First stop band of a dielectric stack of four layers

An infinite stack of period 1 has thicknesses d = 0.3, 0.1, 0.1 and 0.5 and permittivities ε = 2.25, 9, 16 and 12. Let ν be the period over the vacuum wavelength, and λ = (2πν)². At normal incidence −(p u′)′ = λ w u, with p = 1 and w = ε. Bound the edges ν₁ and ν₂ of the first gap.

Bounds are rounded outwards (lower ones down, upper ones up). Percentages come from the printed numbers, and those after “at least” are rounded down.

The edges are the two lowest antiperiodic eigenvalues λⱼ = 1/xⱼ, and by Hadamard's theorem the period's transfer matrix has (2 + tr T)/4 = Π(1 − λxⱼ). A layer with r = d/p, m = wd and φ² = λrm multiplies (u, pu′) by [[cos φ, r sin φ/φ], [−λm sin φ/φ, cos φ]]. The running product T is a power series with exact rational coefficients, shown here cut short and rounded:

through layer | r | m | T₁₁ | T₁₂ | T₂₁ | T₂₂
1 | 0.3 | 0.675 | 1 − 0.10125λ + 0.0017086λ² | 0.3 − 0.010125λ | −0.675λ + 0.022781λ² | 1 − 0.10125λ + 0.0017086λ²
2 | 0.1 | 0.9 | 1 − 0.21375λ + 0.0098930λ² | 0.4 − 0.03525λ | −1.575λ + 0.15778λ² | 1 − 0.41625λ + 0.019765λ²
3 | 0.1 | 1.6 | 1 − 0.45125λ + 0.048038λ² | 0.5 − 0.11154λ | −3.175λ + 0.66845λ² | 1 − 1.1363λ + 0.12760λ²
4 | 0.5 | 6 | 1 − 3.5388λ + 2.2279λ² | 1 − 1.6797λ | −9.175λ + 11.138λ² | 1 − 5.6363λ + 4.3762λ²

The full, unrounded product has
(2 + tr T)/4 ≈ 1 − 2.29375 λ + 1.651027 λ² − 0.4633452 λ³ + 0.06903801 λ⁴ − 0.006379918 λ⁵ + …

The xⱼ are the Green's operator's eigenvalues, all positive, and Newton's identities give its traces sₙ = Σ xⱼⁿ:
s₁ = Σr Σm/4 = 1×9.175/4 = 2.29375
s₂ ≈ 2.29375 s₁ − 1.651027 × 2 ≈ 1.959235
s₃ ≈ 2.29375 s₂ − 1.651027 s₁ + 0.4633452 × 3 ≈ 2.096988
s₄ ≈ 2.29375 s₃ − 1.651027 s₂ + 0.4633452 s₁ − 0.06903801 × 4 ≈ 2.361862
s₅ ≈ 2.29375 s₄ − 1.651027 s₃ + 0.4633452 s₂ − 0.06903801 s₁ + 0.006379918 × 5 ≈ 2.736683

Since x₁ ≤ s₁, ν₁ ≥ 0.105 (Lyapunov, Krein). The ratio sₙ/sₙ₋₁ bounds x₁ from below, being a weighted mean of the xⱼ. Likewise the roots of (s₃ − xs₂)(s₅ − xs₄) = (s₄ − xs₃)² are Ritz values, and bound x₁ and x₂ from below. From these s₂ to s₅, x² − 1.77765x + 0.697134 ≈ 0, so x₁ ≥ 1.1935 and x₂ ≥ 0.584. Each leaves less of s₅ for the other: x₁⁵ + x₂⁵ ≤ s₅, with x₂ ≤ x₁, gives x₁ ≤ 1.2170 and x₂ ≤ 0.794. The exact traces confirm all four. Without rounding, in terms of ν = 1/(2π√x), and ending at other traces, against a true gap of about 0.04675 (uncertified, from the roots of 2 + tr T):

last trace | ν₁ | ν₂ | share of the gap proved
1 | ≥ 0.105 | ≥ 0.148 | none
2 | [0.134, 0.173] | ≥ 0.159 | none
3 | [0.140, 0.154] | ≥ 0.162 | 17.1%
4 | [0.1429, 0.1491] | [0.167, 0.350] | 38.3%
5 | [0.1442, 0.1457] | [0.178, 0.209] | 69.1%
6 | [0.14471, 0.14486] | [0.1885, 0.1937] | 93.3%
7 | [0.144761, 0.144773] | [0.19104, 0.19182] | 99.0%
8 | [0.1447652, 0.1447663] | [0.19144, 0.19156] | 99.8%
9 | [0.1447655, 0.1447657] | [0.191506, 0.191524] | 99.98%

Nine traces take 17 ms and forbid 0.1447657 < ν < 0.191506, a band 28% as wide as its central frequency. By their upper bounds, the two edges supply at least 52% and 30% of s₁, and 84% and 15% of s₃. The travel time is Σ√(rm) ≈ 0.4500 + 0.3000 + 0.4000 + 1.732, so Bragg's condition gives ν ≈ 0.173, inside the gap.